10 to 55 nucleons held together by a nuclear force without exchange

N identical fermions move in the three-dimensional continuum at zero total momentum, with H = Σpᵢ²/2m + Σv(rᵢⱼ) over all pairs and v(r) = 61 exp(−r²) − 60 exp(−(r/1.8)²). Units are MeV and fm, with ħ²/m = 41.47. They have four spin–isospin states. Bound the bottom E of the spectrum when these hold 3 + 3 + 2 + 2, 3 + 3 + 3 + 3, 6 + 6 + 5 + 5 or 14 + 14 + 14 + 13 particles.

Bounds are rounded outwards (lower ones down, upper ones up), with each boson energy in the summary rounded up. Gaps come from the printed numbers.

Pairs. At zero total momentum H is the sum over pairs of ap² + v with a = 82.94/N (Hall–Post), so an even pair is above that operator's lowest even level, and an odd pair above its lowest odd one (0 if there is none). Even pairs outnumber odd ones by at most Σ(column − row) over the Young diagram whose columns are the spin populations.
Stars. H is also half the sum, over each choice of a central particle, of the others moving independently around it in ap² + v with a = 41.47/(N − 1) (Lévy-Leblond). They must fill its levels by Pauli's rule. Let Fₙ be the sum of the lowest n states; labels such as 1p count the levels within a partial wave. A spin state with n particles then contributes [(N − n)Fₙ + nFₙ₋₁]/2.
Upper bounds come from determinants of oscillator orbitals, the lowest being exp(−r²/2s), filled in the order x, y, z, xx, xy, xz, yy, …. With Q quanta, their internal kinetic energy is 41.47(Q + (3/2)(N − 1))/2s, and their potential energy is a sum of Talmi integrals Iₖ, the means of v in the densities r²ᵏ exp(−r²/2s).

N = 3 + 3 + 2 + 2. At a = 8.294 the even and odd levels are at least −11.62 and −4.02. The diagram gives 5, so at least 20 of the 45 pairs are odd, and E ≥ 25 × (−11.62) + 20 × (−4.02) ≥ −370.9. At a ≈ 4.608 the lowest states are at or above −14.75 (1s) and −9.56 (1p ×3), so E ≥ 7 F₃ + 11 F₂ + 2 F₁ = 7 × (−33.87) + 11 × (−24.31) + 2 × (−14.75) ≥ −534.0. The determinant has Q = 6 and ⟨H⟩ = 404.3325/s + (87/4)I₀ + (33/2)I₁ + (27/4)I₂. At s = 1.07, I₀, I₁, … ≈ −17.078, −13.396, −9.0581, so ⟨H⟩ ≈ 377.9 − 653.6 and E ≤ −275.7.

N = 3 + 3 + 3 + 3. At a ≈ 6.912 the even and odd levels are at least −12.69 and −5.83. The diagram gives 6, so at least 30 of the 66 pairs are odd, and E ≥ 36 × (−12.69) + 30 × (−5.83) ≥ −631.8. At a = 3.77 the lowest states are at or above −15.62 (1s) and −11.20 (1p ×3), so E ≥ 18 F₃ + 6 F₂ = 18 × (−38.02) + 6 × (−26.82) ≥ −845.3. The determinant has Q = 8 and ⟨H⟩ = 508.0075/s + 30I₀ + 24I₁ + 12I₂. At s = 0.952, I₀, I₁, … ≈ −17.6665, −14.6467, −10.4372, so ⟨H⟩ ≈ 533.62 − 1006.76 and E ≤ −473.1.

N = 6 + 6 + 5 + 5. At a = 3.77 the even and odd levels are at least −15.62 and −11.20. The diagram gives −19, so at least 125 of the 231 pairs are odd, and E ≥ 106 × (−15.62) + 125 × (−11.20) ≥ −3056. At a ≈ 1.975 the lowest states are at or above −17.90 (1s), −15.41 (1p ×3) and −11.52 (1d ×5), so E ≥ 16 F₆ + 23 F₅ + 5 F₄ = 16 × (−87.17) + 23 × (−75.65) + 5 × (−64.13) ≥ −3456. The determinant has Q = 24 and ⟨H⟩ = (460317/400)/s + (2343/32)I₀ + (781/8)I₁ + (437/16)I₂ + (157/8)I₃ + (423/32)I₄. At s = 0.691, I₀, I₁, … ≈ −18.622, −17.719, −14.380, −10.903, −7.9878, so ⟨H⟩ ≈ 1665.4 − 3805.6 and E ≤ −2140.

N = 14 + 14 + 14 + 13. At a = 1.508 the even and odd levels are at least −18.66 and −16.75. The diagram gives −270, so on average at least 877.5 of the 1485 pairs are odd, and E ≥ 607.5 × (−18.66) + 877.5 × (−16.75) ≥ −26035. At a ≈ 0.7680 the lowest states are at or above −20.19 (1s), −19.23 (1p ×3), −17.48 (1d ×5) and −15.15 (1f ×7), so E ≥ 61.5 F₁₄ + 42 F₁₃ + 6.5 F₁₂ = 61.5 × (−241.03) + 42 × (−225.88) + 6.5 × (−210.73) ≥ −25681. The determinant has Q = 105 and ⟨H⟩ = 3856.71/s + ⟨V⟩. At s = 0.442, ⟨H⟩ ≈ 8726 − 26196 and E ≤ −17470.

Summary. The first bound puts every pair in the even level. The gap is between the best lower bound and the upper one, relative to the size of the lower bound.
N | no Pauli rule | parity | stars | upper bound | gap
3 + 3 + 2 + 2 | −522.9 | −370.9 | −534.0 | −275.7 | 26% (parity)
3 + 3 + 3 + 3 | −837.6 | −631.8 | −845.3 | −473.1 | 25% (parity)
6 + 6 + 5 + 5 | −3609 | −3056 | −3456 | −2140 | 30% (parity)
14 + 14 + 14 + 13 | −27711 | −26035 | −25681 | −17470 | 32% (stars)
Subtracting the energy of a Gaussian state of as many bosons proves that antisymmetry costs at least −370.9 + 507.0 = 136.1 for N = 10, −631.8 + 808.5 = 176.7 for N = 12 and −3056 + 3417 = 361 for N = 22; for the rest it proves nothing.